Quantum Max Cut on a tree with 8 vertices

On 8 qubits, hᵢⱼ = (1 − SWAPᵢⱼ)/2 projects on a singlet. Bound the top eigenvalue λ of Σ hᵢⱼ over the 7 edges 1–2, 2–3, 2–4, 2–5, 2–6, 6–7, 7–8.

Bounds are rounded outwards (lower ones down, upper ones up). Percentages come from the printed bounds, and the share of λ that the cut achieves is rounded down.

Any state's score bounds λ from below. A maximum cut, {1,3,4,5,6,8} | {2,7}, takes every edge, and scores 7/2 as a product state. Singlets on the matching 2–6, 7–8 leave 1/4 on the other edges, and score 2 + 5/4 = 3.25.

From above, a star of d edges has Σh ≤ (d+1)/2, so the positive parts of 2⟨h⟩ − 1 form a fractional matching. Its dual, yᵢ + yⱼ ≥ 1 with y = 1 on {2,7} (0 elsewhere), gives λ ≤ (7 + 2)/2 = 4.5.

Squares of Hermitian operators are nonnegative, and expand by h² = h and {hᵢⱼ, hᵢₖ} = (hᵢⱼ + hᵢₖ − hⱼₖ)/2.
  (3 − (h₁₂ + h₂₃ + h₂₄ + h₂₅ + h₂₆))² = 9 − 3(h₁₂ + h₂₃ + h₂₄ + h₂₅ + h₂₆) − 0.5(h₁₃ + h₁₄ + h₁₅ + h₁₆ + h₃₄ + h₃₅ + h₃₆ + h₄₅ + h₄₆ + h₅₆), weight 2
  (3 − 2(h₆₇ + h₇₈))² = 9 − 6(h₆₇ + h₇₈) − 2h₆₈, weight 1
The weighted sum is ≥ 0, with constant 2×9 + 9 = 27. Dropping non-edges, each coefficient of −h should reach 6:
  1–2, 2–3, 2–4, 2–5: 2×3 = 6
  2–6: 2×3 = 6
  6–7: 6
  7–8: 6
So λ ≤ 27/6 = 4.5.

Diagonalization certifies 4.44218 ≤ λ ≤ 4.44219. Measured from the lower end, the stars are 1.3% off and these squares 1.3%. At level k of a hierarchy, a semidefinite program finds the best sum of squares of degree-k polynomials in Paulis or swaps:
  Pauli level 1 (11 moments): λ ≤ 7.0001, 58% off
  swap level 1 (43 moments): λ ≤ 4.4463, 0.093% off
  Pauli level 2 (43 moments): λ ≤ 4.4440, 0.041% off
  swap level 1 plus products of two edges (48 moments): λ ≤ 4.44219, <0.001% off

Uncertified ⟨h⟩ at swap level 1 (in brackets, the top eigenstate), for one edge of each symmetry class: 0.61 (0.61) on 1–2, 0.54 (0.54) on 2–6, 0.66 (0.65) on 6–7, 0.82 (0.83) on 7–8.

Total spin 4 scores 0. For each lower total spin S, the top eigenvalue, and its bound from swap level 1 with ⟨hS²⟩ = S(S+1)⟨h⟩ imposed:
  S = 3, irrep [7,1], dimension 8 − 1 = 7: x/2 ≈ 3.027, where x⁴ − 11x³ + 36x² − 38x + 8 = 0; bound 3.028
  S = 2, irrep [6,2], dimension 28 − 8 = 20: 4.442; bound 4.446
  S = 1, irrep [5,3], dimension 56 − 28 = 28: x/2 ≈ 4.140, where x⁴ − 21x³ + 151x² − 413x + 288 = 0; bound 4.143
  S = 0, irrep [4,4], dimension 70 − 56 = 14: x/2 ≈ 3.646, where x³ − 15x² + 68x − 86 = 0; bound 3.647
Only S = 2 has a bound reaching λ.

By the printed squares alone, the cut achieves 3.5/4.5 ≥ 77.7% of λ.